How much charge puts CH⁶⁺'s 1sσ level at −200/9?

An electron in ℝ³ has H = −½Δ − λ(6/r_A + 1/r_B) in atomic units, with A and B fixed 0.15 apart. 1sσ is the lowest level with axial angular momentum 0. We enclose the coupling λ at which its energy is −200/9.

Bounds are rounded outwards (lower ones down, upper ones up), and the denominator ⟨P·WP⟩ is rounded down. Gaps come from the printed bounds.

Put ξ = (r_A+r_B)/0.15, η = (r_B−r_A)/0.15 and ψ = e^(−0.5ξ)P(ξ,η). Times 2r_Ar_B, the equation becomes LP = λWP, with W = 1.05ξ + 0.75η ≥ 0.3 and
LP = −(ξ²−1)(P_ξξ − P_ξ) − 2ξ(P_ξ − 0.5P) − (1−η²)(P_ηη − 0.25P) + 2ηP_η.
L is symmetric for the weight e^(−ξ), under which ξ and η are independent, with ⟨ξ⟩ = 2, ⟨ξ²⟩ = 5, ⟨η²⟩ = 1/3, ⟨η⁴⟩ = 1/5, ⟨η⁶⟩ = 1/7 and ⟨η⁸⟩ = 1/9.

λ is the lowest eigenvalue of this problem, and Temple's bound needs a floor ρ under the second. The values of 1/λ are the eigenvalues of the attraction relative to −½Δ + 200/9. For one charge Z they are (3/20)Z times 1 (once), 1/2, 1/3, …, from hydrogen's levels at m = 0. By Weyl's inequality, the sum's second is at most A's second plus B's first. So 1/λ₂ ≤ (9/10)(1/2) + (3/20)(1), and ρ = 5/3 will do. Adding the two top ones already gives λ ≥ 20/21.

L acts as
L(1) = 0.25 + ξ − 0.25η²,
L(η) = 2.25η + ξη − 0.25η³,
L(η²) = −2 + 6.25η² + ξη² − 0.25η⁴,
so P = 10 + 4η + η² has LP = 0.5 + 10ξ + 9η + 4ξη + 3.75η² + ξη² − η³ − 0.25η⁴ and WP = 10.5ξ + 7.5η + 4.2ξη + 3η² + 1.05ξη² + 0.75η³.
Then ⟨P·LP⟩/⟨P·WP⟩ ≈ 253.4810/256.8200, the mean, is between 0.98699 and 0.987, so λ ≤ 0.987. The residual f = LP − 0.99WP is
0.5 − 0.395ξ + 1.575η − 0.158ξη + 0.78η² − 0.0395ξη² − 1.7425η³ − 0.25η⁴.
Averaged over η, f² is about 0.6958 − 0.6393ξ + 0.1751ξ², and its exact coefficients give ⟨f²⟩ ≤ 0.293. The variance is at most ⟨f²/W⟩/⟨P·WP⟩, and W ≥ 0.3 puts that under 0.293/(0.3×256.8200) ≤ 0.00381. Temple's bound, mean − variance/(ρ − mean), is λ ≥ 0.98699 − 0.00381/(5/3 − 0.987) ≥ 0.9813.

Goerisch's device recovers what W ≥ 0.3 wastes: for any polynomial w, ⟨f²/W⟩ ≤ 2⟨fw⟩ − ⟨Ww²⟩ + ⟨(f−Ww)²⟩/0.3. From 0.977 at w = 0, the best w of degrees (0,1) in ξ and η gives 0.688 (λ ≥ 0.98304), (1,2) gives 0.412 (λ ≥ 0.98462), (1,4) gives 0.226 (λ ≥ 0.98569), (2,6) gives 0.159 (λ ≥ 0.98607) and (4,8) gives 0.133 (λ ≥ 0.98622).

At w = 0, dropping any term but the 10 from 10 + 4η + η² leaves [0.46, 1.04] without 4η and [0.927, 0.989] without η².

Lehmann's method maximizes Temple's bound over all P of given degrees in ξ and η, still with ρ = 5/3. The small w has the same degrees as P, and the large w, which the gap refers to, one more in ξ and two more in η. Each row raises whichever degree turns out to help more.
degrees | λ ≥ (small w) | λ ≥ (large w) | λ ≤ | gap/λ | time
(0,0) | 0.540 | 0.894 | 1.032 | 14% | 2 ms
(0,1) | 0.947 | 0.977 | 0.989 | 1.2% | 3 ms
(0,2) | 0.9836 | 0.9858 | 0.9870 | 0.12% | 4 ms
(1,2) | 0.98567 | 0.98640 | 0.98679 | 0.040% | 10 ms
(1,3) | 0.98632 | 0.98658 | 0.98677 | 0.019% | 20 ms
(2,3) | 0.986630 | 0.986702 | 0.986756 | 0.0055% | 40 ms
(3,3) | 0.986709 | 0.986734 | 0.986754 | 0.0020% | 60 ms
(4,3) | 0.9867329 | 0.9867451 | 0.9867533 | 0.00083% | 0.1 s
(5,3) | 0.9867406 | 0.9867487 | 0.9867532 | 0.00046% | 0.1 s

By scaling, charges 6 and 1 at the distance 0.15λ have the energy (−200/9)/λ². By the virial theorem, distance times energy falls as they part, so CH⁶⁺ at 0.15 has 1sσ below (−200/9)/0.986754 ≤ −22.52.